An electron in a layer with a Coulomb-like wall potential and an electric field: Temple and Lehmann bounds

In effective atomic units, H = −½ d²/dz² + 1/z − ½z acts in the 1D continuum region 0 < z < 3, with ψ = 0 on both walls. The electric force is 0.5, towards the right wall. Enclose E, the lowest level.

Bounds, including intermediate ones, are rounded outwards (lower ones down, upper ones up). Gaps and percentages come from the printed numbers.

If E < ρ ≤ E₂, the second level, then (H − E)(H − ρ) ≥ 0. That gives Temple's E ≥ ⟨H⟩ − variance/(ρ − ⟨H⟩) whenever ⟨H⟩ < ρ. Since 1/z − ½z ≥ −7/6, and the second level without it is at least 2.193, E₂ ≥ 1.026. Rounding down, take ρ = 1.

Put z = 3x and write ψ = f(x). On 0 < x < 1,
  Hf = [−x f″ + (6 − 27x²)f]/(18x).
The measure is dx, and f needs f(0) = 0 and f(1) = 0. The first four basis functions are
  f₁ = x − x²,  Hf₁ = 4/9 − (1/3)x − (3/2)x² + (3/2)x³
  f₂ = x² − x³,  Hf₂ = −1/9 + (2/3)x − (1/3)x² − (3/2)x³ + (3/2)x⁴
  f₃ = x³ − x⁴,  Hf₃ = −(1/3)x + x² − (1/3)x³ − (3/2)x⁴ + (3/2)x⁵
  f₄ = x⁴ − x⁵,  Hf₄ = −(2/3)x² + (13/9)x³ − (1/3)x⁴ − (3/2)x⁵ + (3/2)x⁶
i, j | ⟨fᵢ, fⱼ⟩ | ⟨fᵢ, Hfⱼ⟩ | ⟨Hfᵢ, Hfⱼ⟩
1, 1 | 1/30 | 23/1080 | 53/1134
1, 2 | 1/60 | 23/3780 | −101/90720
2, 2 | 1/105 | 61/15120 | 5/1008
1, 3 | 1/105 | 11/5040 | −23/15120
2, 3 | 1/168 | 1/360 | 23/4320
3, 3 | 1/252 | 13/5040 | 49/5940
1, 4 | 1/168 | 1/1080 | −13/90720
2, 4 | 1/252 | 31/15120 | 3071/498960
3, 4 | 1/360 | 47/20790 | 839/83160
4, 4 | 1/495 | 68/31185 | 13807/1081080

Alone, f₁ has ⟨H⟩ = 23/36 ≈ 0.639 and variance 0.9939. Subtracting 0.9939/0.361 ≈ 2.75 gives E ≥ −2.12.
The 2×2 secular equation 504ε² − 1708ε + 621 = 0 has roots 0.41422 and 2.9747 (rounded up), so E ≤ 0.41422. Lehmann's vector, which maximizes the Temple bound, is near
  f = f₁ + 3f₂ = x + 2x² − 3x³,
  Hf = 1/9 + (5/3)x − (5/2)x² − 3x³ + (9/2)x⁴,
with ⟨H⟩ = 1423/3312 ≈ 0.430 and variance 0.2021. Subtracting 0.2021/0.57 ≈ 0.355 gives E ≥ 0.075.
The 3×3 secular equation 864ε³ − 8472ε² + 18624ε − 6281 = 0 has roots 0.41081, 2.6072 and 6.7877 (rounded up), so E ≤ 0.41081. Lehmann's vector is near
  f = f₁ + 6f₂ − 3f₃ = x + 5x² − 9x³ + 3x⁴,
  Hf = −2/9 + (14/3)x − (13/2)x² − (13/2)x³ + (27/2)x⁴ − (9/2)x⁵,
with ⟨H⟩ = 2263/5148 ≈ 0.440 and variance 0.1112. Subtracting 0.1112/0.56 ≈ 0.199 gives E ≥ 0.241.
The 4×4 secular equation 14256ε⁴ − 312048ε³ + 1927380ε² − 3520632ε + 1123277 = 0 has roots 0.40180, 2.4575, 6.2389 and 12.791 (rounded up), so E ≤ 0.40180. Lehmann's vector is near
  f = f₁ + 3f₂ + 14f₃ − 12f₄ = x + 2x² + 11x³ − 26x⁴ + 12x⁵,
  Hf = 1/9 − 3x + (39/2)x² − 25x³ − (25/2)x⁴ + 39x⁵ − 18x⁶,
with ⟨H⟩ = 46349/115176 ≈ 0.402419 and variance 0.005069. Subtracting 0.005069/0.5976 ≈ 0.008482 gives E ≥ 0.39393.

More polynomials close the gap, which is given relative to Δ = E₂ − E ≈ 2.02:
functions | Ritz upper | Temple with Ritz's vector | Lehmann lower | gap/Δ | seconds
1 | 0.7 | −2.2 | −2.2 | 1.4 | 0.001
2 | 0.42 | 0.04 | 0.09 | 0.16 | 0.003
3 | 0.42 | 0.10 | 0.24 | 0.089 | 0.003
4 | 0.4018 | 0.3861 | 0.3949 | 0.0034 | 0.004
6 | 0.40153 | 0.40102 | 0.40131 | 1.1e-4 | 0.007
8 | 0.40151921 | 0.40151793 | 0.40151874 | 2.3e-7 | 0.01
11 | 0.401519198415 | 0.401519198330 | 0.401519198390 | 1.2e-11 | 0.02

The lower bound that each floor gives, with four functions (the last is min Hψ/ψ for a polynomial with one node):
floor | ρ | Lehmann
potential's minimum | 1.026 | 0.39525
local energy | 2.41 | 0.40140
At ρ = 1, raising the lower bound from 0.3949 to 0.401519198390 closes 95.9% of the 4-function gap.

Local-energy bounds on the same level with ∂ψ/∂z = −σψ at z = 3:
σ | lower | upper
0 | −0.5405 | −0.5404
0.3 | −0.3904 | −0.3903
3 | 0.1251 | 0.1252
∞ (ψ = 0) | 0.4015 | 0.4016
The level crosses zero between σ = 0.3 and 3.